The first electron miniband of a CdTe/CdMgTe superlattice with six layers in 14.2 nm

At zero in-plane momentum, an electron's envelope u(z) has H = −(d/dz) p (d/dz) + V, with p = (38.1/m) meV nm² for a relative mass m. These model layers repeat without end:

layer | material | d (nm) | V (meV) | m
1 | Cd0.7Mg0.3Te | 1.2 | 360 | 0.12
2 | CdTe | 3.5 | 0 | 0.1
3 | Cd0.9Mg0.1Te | 2 | 120 | 0.11
4 | Cd0.7Mg0.3Te | 1.5 | 360 | 0.12
5 | CdTe | 4 | 0 | 0.1
6 | Cd0.9Mg0.1Te | 2 | 120 | 0.11

Enclose miniband 1 for all Bloch vectors, in meV.

All bounds are rounded outwards (lower ones down, upper ones up). Widths, gaps and percentages come from the printed bounds.

A free (Neumann) cut lets u jump, so it can only lower the levels. A hard (Dirichlet) one forces u = 0, and can only raise them. Neither leaves any dependence on the Bloch vector. Cutting all six interfaces leaves boxes with levels V + p(jπ/d)², from j = 0 if free and j = 1 if hard. Here p ≈ 317.50, 381.00, 346.364, 317.50, 381.00, 346.364 and pπ²/d² ≈ 2176.1, 306.96, 854.62, 1392.7, 235.02, 854.62. Rounded outwards, the free levels start 0, 0 and the hard ones 236, 307.

Cutting through the middles of layers 1 and 4 leaves two wells.

between layers | lowest free levels ≥ | lowest hard levels ≤
1 and 4 | 69.1 | 106.0
4 and 1 | 63.4, 217.5 | 88.5, 325.1

Sorted, these put miniband 1 in [63.4, 88.5] and miniband 2 above 69.1, which doesn't separate them.

Each level is certified by a count. A layer's solution with end values u and w gives ⟨H − E⟩ = a(u² + w²) − 2buw, where q = √(|E − V|/p), a = pq cot qd and b = pq/sin qd (hyperbolic if E < V). Adding these forms gives an exact Schur complement, a cyclic matrix in which neighbouring interfaces couple by −b (the last by +b if u is antiperiodic). So the levels below E number Σ ⌊qd/π⌋, over layers with E > V, plus that matrix's negative pivots (Wittrick–Williams).

By Floquet theory the bottom of miniband 1 is the first periodic level. At E = 68.2, with p and q unrounded in the later columns:

layer | E − V | q | qd | a | b
1 | −291.8 | 0.9587 | 1.150 | 372.15 | 214.13
2 | 68.2 | 0.4231 | 1.481 | 14.55 | 161.85
3 | −51.8 | 0.3867 | 0.773 | 206.41 | 157.05
4 | −291.8 | 0.9587 | 1.438 | 340.74 | 153.15
5 | 68.2 | 0.4231 | 1.692 | −19.69 | 162.39
6 | −51.8 | 0.3867 | 0.773 | 206.41 | 157.05

From the interface before layer 1, the diagonal is 578.56, 386.70, 220.96, 547.15, 321.05, 186.72 and the corner entry −157.05. These rounded entries have pivots 579, 307, 136, 365, 257, 0.50, of the same signs as the exact ones, so the count is 0 + 0 = 0 and the bottom is above 68.2.

The top of miniband 1 is the first antiperiodic level. At E = 74.4:

layer | E − V | q | qd | a | b
1 | −285.6 | 0.9484 | 1.138 | 370.04 | 215.05
2 | 74.4 | 0.4419 | 1.547 | 4.07 | 168.41
3 | −45.6 | 0.3628 | 0.726 | 202.57 | 158.87
4 | −285.6 | 0.9484 | 1.423 | 338.29 | 154.15
5 | 74.4 | 0.4419 | 1.768 | −33.57 | 171.68
6 | −45.6 | 0.3628 | 0.726 | 202.57 | 158.87

From the interface before layer 1, the diagonal is 572.61, 374.11, 206.64, 540.86, 304.72, 169.00 and the corner entry 158.87. These rounded entries have pivots 573, 293, 110, 311, 228, −0.59, of the same signs as the exact ones, so the count is 0 + 1 = 1 and the top is below 74.4.

Bisecting on the same count gives the levels for each choice of cut:

cut at | bottom ≥ | top ≤ | excess over the last row's width | time
every interface | 0 | 236 | 3788% | –
every barrier | 63.4 | 88.5 | 314% | 0.1 s
middle of layer 1 only | 67.42 | 76.50 | 50% | 46 ms on average
middle of layer 2 only | 66.02 | 74.62 | 42% | –
middle of layer 3 only | 60.6 | 74.4 | 127% | –
middle of layer 4 only | 64.0 | 78.9 | 145% | –
middle of layer 5 only | 60.1 | 84.7 | 305% | –
middle of layer 6 only | 54.6 | 84.6 | 394% | –
no cut | 68.25 | 74.32 | – | 47 ms

The free cut in layer 4 loses about 4.3 at the bottom. Adding γu² just after it and subtracting γu² just before it changes nothing in the uncut crystal, but makes the bound 67.06 at γ = 70, 68.25 at γ = 140 and 24.67 at γ = 280 meV nm. These γ are chosen from the uncut crystal's edge state, as about half, once and twice its p(du/dz)/u ≈ 139 there.

With no cut, the bottom is also at most 68.26 and the top at least 74.31, so the width lies in [6.05, 6.07]. Miniband 2 starts in [85.00, 85.01], so the gap above lies in [10.68, 10.70].